Ground-state phase diagram of the Ising model on the chain

The infinite chain has a site at every integer x, and R is the distance between two sites. Each site has a spin σ = ±1, and H = Σ J σᵢσⱼ − Σ h σᵢ, counting each pair once, with couplings labelled by symmetry class.

class | R² | example | pairs per site
1 | 1 | 0 to 1 | 1
4 | 16 | −3 to 1 | 1

Bound the ground-state energy per site, E₀, for all real J₁, J₄ and h.

With spatial averages M = ⟨σ⟩ and C = ⟨σᵢσⱼ⟩, the energy per site is E = −hM + J₁C₁ + J₄C₄. An inequality that holds in every state of a small cluster can be averaged over all the cluster's symmetry images. That makes it a linear constraint on these moments in any configuration, periodic or not. Below, a, b, c, … are the values on a cluster's sites, in order, and brackets give the classes of their pairs. A star marks the image under reversal of all spins.

On the pair a at −3, b at 1 [in class 4], L₁ = ⟨(1−a)(1−b)⟩ = 1 − 2M + C₄ ≥ 0.
On the pair 0, 1 [in class 1], L₂ = ⟨(1−a)(1−b)⟩ = 1 − 2M + C₁ ≥ 0.
On the straight row a at 3, b at 2, c at 1, d at 0, e at −1 [ab, bc, cd, de in class 1; ea in 4], one of a = b, b = c, c = d, d = e, e ≠ a must fail. Their failure rates obey 4(1 − C₁)/2 + (1 + C₄)/2 ≥ 1, or L₃ = 3 − 4C₁ + C₄ ≥ 0.
On the straight row a at 1, b at 0, c at −1, d at 3, e at 2 [ab, bc, de, ea in 1; cd in 4], one of a ≠ b, b ≠ c, c ≠ d, d ≠ e, e ≠ a must fail. Their failure rates obey 4(1 + C₁)/2 + (1 + C₄)/2 ≥ 1, or L₄ = 3 + 4C₁ + C₄ ≥ 0.

These and their starred images, with the obvious 1 − C₄ ≥ 0, enclose a polytope with 7 vertices, listed here up to reversal. As E is linear, its least value at a vertex bounds E₀ from below.

vertex | k with Lₖ = 0 | M | C₁ | C₄ | E
I | 1, 2, 3 | 1 | 1 | 1 | J₁ + J₄ − h
II | 2, 2*, 4 | 0 | −1 | 1 | J₄ − J₁
III | 1, 2, 4 | 1/5 | −3/5 | −3/5 | (−3J₁ − 3J₄ − h)/5
IV | 1, 1*, 3 | 0 | 1/2 | −1 | (J₁ − 2J₄)/2
V | 1, 1*, 4 | 0 | −1/2 | −1 | (−J₁ − 2J₄)/2

Periodic structures realize these:
I: σ = +1 everywhere.
II: σ = −1 only where x ≡ 0 mod 2 (2-site cell).
III: σ = −1 only where x ≡ 0, 2 mod 5 (5-site cell).
IV: σ = −1 only where x ≡ 0, 1, 2, 3 mod 8 (8-site cell).
V: σ = −1 only where x ≡ 0, 1, 3, 6 mod 8 (8-site cell).

As all 7 are realized, the bound is always exact. A realized vertex is a ground state wherever no adjacent vertex (in brackets) is lower:
I: h ≥ 0 (I*), h ≥ 2J₁ (II), h ≥ 2J₁ + 2J₄ (III), 2h ≥ J₁ + 4J₄ (IV).
II: 2J₁ ≥ h (I), 2J₁ + h ≥ 0 (I*), 2J₁ ≥ 8J₄ + h (III), 2J₁ + h ≥ 8J₄ (III*).
III: 2J₁ + 2J₄ ≥ h (I), 8J₄ + h ≥ 2J₁ (II), J₁ + 2h ≥ 4J₄ (V).
IV: J₁ + 4J₄ ≥ 2h (I), J₁ + 4J₄ + 2h ≥ 0 (I*), J₁ ≤ 0 (V).
V: 4J₄ ≥ J₁ + 2h (III), 4J₄ + 2h ≥ J₁ (III*), J₁ ≥ 0 (IV).

The last table starts from the box in which each moment has its own range, and admits the Lₖ by cluster size. It counts the region's vertices and those that a structure realizes. The searches whose results were kept took under 0.01 s, with candidate clusters and inequalities already listed.

inequalities | vertices | realized | relative volume
none | 8 | 2 | 3.53
up to 2 sites | 5 | 3 | 1.18
up to 5 sites | 7 | 7 | 1.00